Choosing moments to bound the energy of an eight-site piece of the triangular lattice in the Hubbard model

The sites, with one orbital each, lie on a triangular grid:

 1   2   3       4
   5       6   7
         8

The eight nearest-neighbour bonds are 1–2–3, 6–7, 1–5, 2–5, 3–6, 4–7 and 6–8. The Hamiltonian is H = −t Σ hᵢⱼ + U Σ nᵢ↑nᵢ↓, where hᵢⱼ = Σσ (c†ᵢσ cⱼσ + h.c.) hops along a bond. Here t = 1 and U = 2, so energies are in units of t.

E₀ is the lowest energy of this finite lattice model with eight electrons. Which of nine families of constraints raise a lower bound on it most cheaply?

Bounds are rounded outwards (lower ones down, upper ones up), and in the table of candidates, shares between 1.5% and 2% are rounded down. Unless stated otherwise, gaps and percentages come from the printed numbers.

The one-electron levels are −2.262, −1.757, −0.779, −0.183, 0.670, 1, 1.323 and 1.989, so eight free electrons close a shell below a gap of 0.853, at a total of −9.96. With the interaction, the best determinant found, which breaks spin symmetry with |n↑ − n↓| up to 0.47, gives E₀ ≤ −5.87191, and a Lanczos vector of spin 0 over 4900 determinants gives E₀ ≤ −6.49685. Their difference, 0.62494, serves as the correlation energy.

A ground state makes the matrix ⟨A†B⟩ positive semidefinite for A, B in any list of operators, and has ⟨A†(Σnᵢ − 8)⟩ = 0, so the least ⟨H⟩ under these conditions is a lower bound. The first list has 1, cᵢσ, nᵢ, nᵢ↑nᵢ↓, cᵢ↑cᵢ↓, the spins Sᵢ and their adjoints. Averaging over spin rotations and the symmetry (1↔5) leaves 167 unknown moments, and the bound is −9.49590. No state has the optimal moments found. They make site 7 empty, single and double with probabilities p₀ = 0.000, p₁ = 1.000 and p₂ = 0.000, for which Cauchy–Schwarz limits √(⟨h₄₇⟩² + ⟨h₆₇⟩²) to √(8p₁)(√p₀ + √p₂) = 0.00, yet they have √(1.816² + 0.814²) = 1.99.

At site 2 the equations of motion are
  [c₂↑, H] = −c₁↑ − c₃↑ − c₅↑ + 2n₂↓c₂↑,
  [n₂↓c₂↑, H] = 2n₂↓c₂↑ − (n₂↓c₁↑ − S⁻₂c₁↓ + c†₁↓c₂↑c₂↓) − (n₂↓c₃↑ − S⁻₂c₃↓ + c†₃↓c₂↑c₂↓) − (n₂↓c₅↑ − S⁻₂c₅↓ + c†₅↓c₂↑c₂↓).
They suggest some of these nine candidates, each taken together with adjoints, spin-rotated images and i ↔ j:
- Hubbard operators: nᵢ↓cᵢ↑ on the 8 sites
- spin-flip hops: c†ᵢ↑cⱼ↓ on the 8 bonds
- triplet pairs: cᵢ↑cⱼ↑ on the 8 bonds
- spin-dressed electrons: Sᶻᵢcⱼ↑ + S⁻ᵢcⱼ↓ on the 8 bonds
- charge-dressed electrons: nᵢcⱼ↑ on the 8 bonds
- assisted hops: Σσ (nᵢ,−σ − ½)c†ᵢσ cⱼσ on the 8 bonds
- spin-dressed Hubbard operators: Sᶻᵢ(nⱼ↓ − ½)cⱼ↑ + S⁻ᵢ(nⱼ↑ − ½)cⱼ↓ on the 8 bonds
- distant spin dressings: Sᶻᵢcₖ↑ + S⁻ᵢcₖ↓ on the 7 pairs i, k two bonds apart
- two-site density matrices: ρ ⪰ 0 on the 8 bonds

Each round tries every candidate left. The table gives the share of the remaining gap that it closes, and in brackets the moments that it adds. Of those that close at least 2% and a third of the round's largest share, the best per added moment is kept. A row ends when its family is kept. We stop after six rounds. Figures for sets whose bounds aren't printed use unrounded values.

candidate | round 1 | round 2 | round 3 | round 4 | round 5 | round 6
Hubbard operators | 88% (65) | 81% (45)
spin-flip hops | 10% (89) | 20% (76) | 8% (76) | 8% (62) | 1.5% (62) | 0.3% (51)
triplet pairs | 0% (17) | 11% (17) | 1.5% (17) | 0% (17) | 0% (17) | 0% (17)
spin-dressed electrons | 0% (158) | 49% (138) | 71% (203)
charge-dressed electrons | 63% (157) | 34% (137) | 31% (202) | 31% (298) | 24% (404) | 24% (478)
assisted hops | 54% (328) | 29% (308) | 9% (302) | 0.4% (299) | 1% (284) | 1.8% (272)
spin-dressed Hubbard operators | 0% (182) | 16% (162) | 31% (203) | 50% (271)
distant spin dressings | 0% (137) | 12% (137) | 28% (175) | 46% (275) | 48% (381)
two-site density matrices | 46% (20)

round | added | moments | largest block | seconds for the kept set | E₀ ≥ | gap/correlation energy
1 | two-site density matrices | 187 | 14 | 0.1 | −8.10491 | 257%
2 | Hubbard operators | 232 | 14 | 0.1 | −6.80780 | 50%
3 | spin-dressed electrons | 435 | 27 | 0.2 | −6.58605 | 14%
4 | spin-dressed Hubbard operators | 706 | 40 | 0.4 | −6.54127 | 7.1%
5 | distant spin dressings | 1087 | 52 | 0.8 | −6.51989 | 3.7%
6 | charge-dressed electrons | 1565 | 65 | 1.8 | −6.51447 | 2.8%

The spin-dressed electrons work together with the two-site density matrices: they raise the bound by under 0.001 in round 1, but by 0.781 in round 2. Once the Hubbard operators are in, the gain from charge-dressed electrons falls from 0.546 to 0.095. Leaving one family out of the final set multiplies its gap by 1.06 (two-site density matrices), 12 (Hubbard operators), 4.9 (spin-dressed electrons), 2.0 (spin-dressed Hubbard operators), 1.91 (distant spin dressings) and 1.31 (charge-dressed electrons).

Here are some uncertified moments of the optima found, beside the symmetry-averaged trial state's. Some spin correlations are left out.

moment | round 1 | round 2 | round 6 | trial state
⟨n₁⟩ | 0.982 | 0.886 | 0.867 | 0.865
⟨n₂⟩ | 0.971 | 0.971 | 0.959 | 0.960
⟨n₃⟩ | 1.058 | 1.120 | 1.178 | 1.184
⟨n₄⟩ | 1.002 | 1.022 | 1.013 | 1.012
⟨n₆⟩ | 1.000 | 1.038 | 1.031 | 1.029
⟨n₇⟩ | 1.000 | 1.023 | 1.007 | 1.005
⟨n₈⟩ | 1.005 | 1.053 | 1.078 | 1.080
⟨n₁↑n₁↓⟩ | 0.078 | 0.099 | 0.110 | 0.111
⟨n₂↑n₂↓⟩ | 0.071 | 0.138 | 0.167 | 0.169
⟨n₃↑n₃↓⟩ | 0.103 | 0.216 | 0.283 | 0.288
⟨n₄↑n₄↓⟩ | 0.097 | 0.132 | 0.147 | 0.148
⟨n₆↑n₆↓⟩ | 0.050 | 0.191 | 0.203 | 0.202
⟨n₇↑n₇↓⟩ | 0.096 | 0.166 | 0.166 | 0.166
⟨n₈↑n₈↓⟩ | 0.052 | 0.130 | 0.182 | 0.187
⟨h₁₂⟩ | 0.814 | 0.791 | 0.742 | 0.736
⟨h₁₅⟩ | 1.362 | 1.494 | 1.578 | 1.593
⟨h₂₃⟩ | 1.377 | 1.343 | 1.442 | 1.453
⟨h₃₆⟩ | 1.086 | 0.926 | 0.879 | 0.864
⟨h₄₇⟩ | 1.572 | 1.585 | 1.645 | 1.654
⟨h₆₇⟩ | 1.150 | 0.865 | 0.780 | 0.763
⟨h₆₈⟩ | 1.182 | 1.353 | 1.443 | 1.462
⟨S₁·S₂⟩ | – | – | −0.057 | −0.054
⟨S₁·S₅⟩ | – | – | −0.390 | −0.389
⟨S₂·S₃⟩ | – | – | −0.304 | −0.305
⟨S₃·S₆⟩ | – | – | −0.107 | −0.101
⟨S₄·S₇⟩ | – | – | −0.452 | −0.456
⟨S₆·S₇⟩ | – | – | −0.095 | −0.089

With the multipliers checked in interval arithmetic, the families kept give −6.51447 ≤ E₀ ≤ −6.49685. For other values of U, here is the bracket with the first list and Hubbard operators, and the share of it that one more family closes.

U | −8 | −2 | 1 | 4 | 8 | 16
E₀ ≤ | −34.694 | −14.770 | −8.055 | −4.377 | −2.480 | −1.288
E₀ ≥ | −35.397 | −15.019 | −8.158 | −5.200 | −3.386 | −1.902
spin-flip hops | 0% | 0% | 0% | 0% | 0% | 0%
triplet pairs | 0% | 0% | 0% | 0% | 0% | 0%
spin-dressed electrons | 23% | 45% | 74% | 73% | 73% | 76%
charge-dressed electrons | 47% | 49% | 48% | 27% | 23% | 18%
assisted hops | 22% | 2% | 1% | 21% | 26% | 29%
spin-dressed Hubbard operators | 24% | 25% | 24% | 31% | 54% | 74%
distant spin dressings | 2% | 17% | 35% | 20% | 14% | 7%
two-site density matrices | 14% | 1% | 1% | 17% | 18% | 19%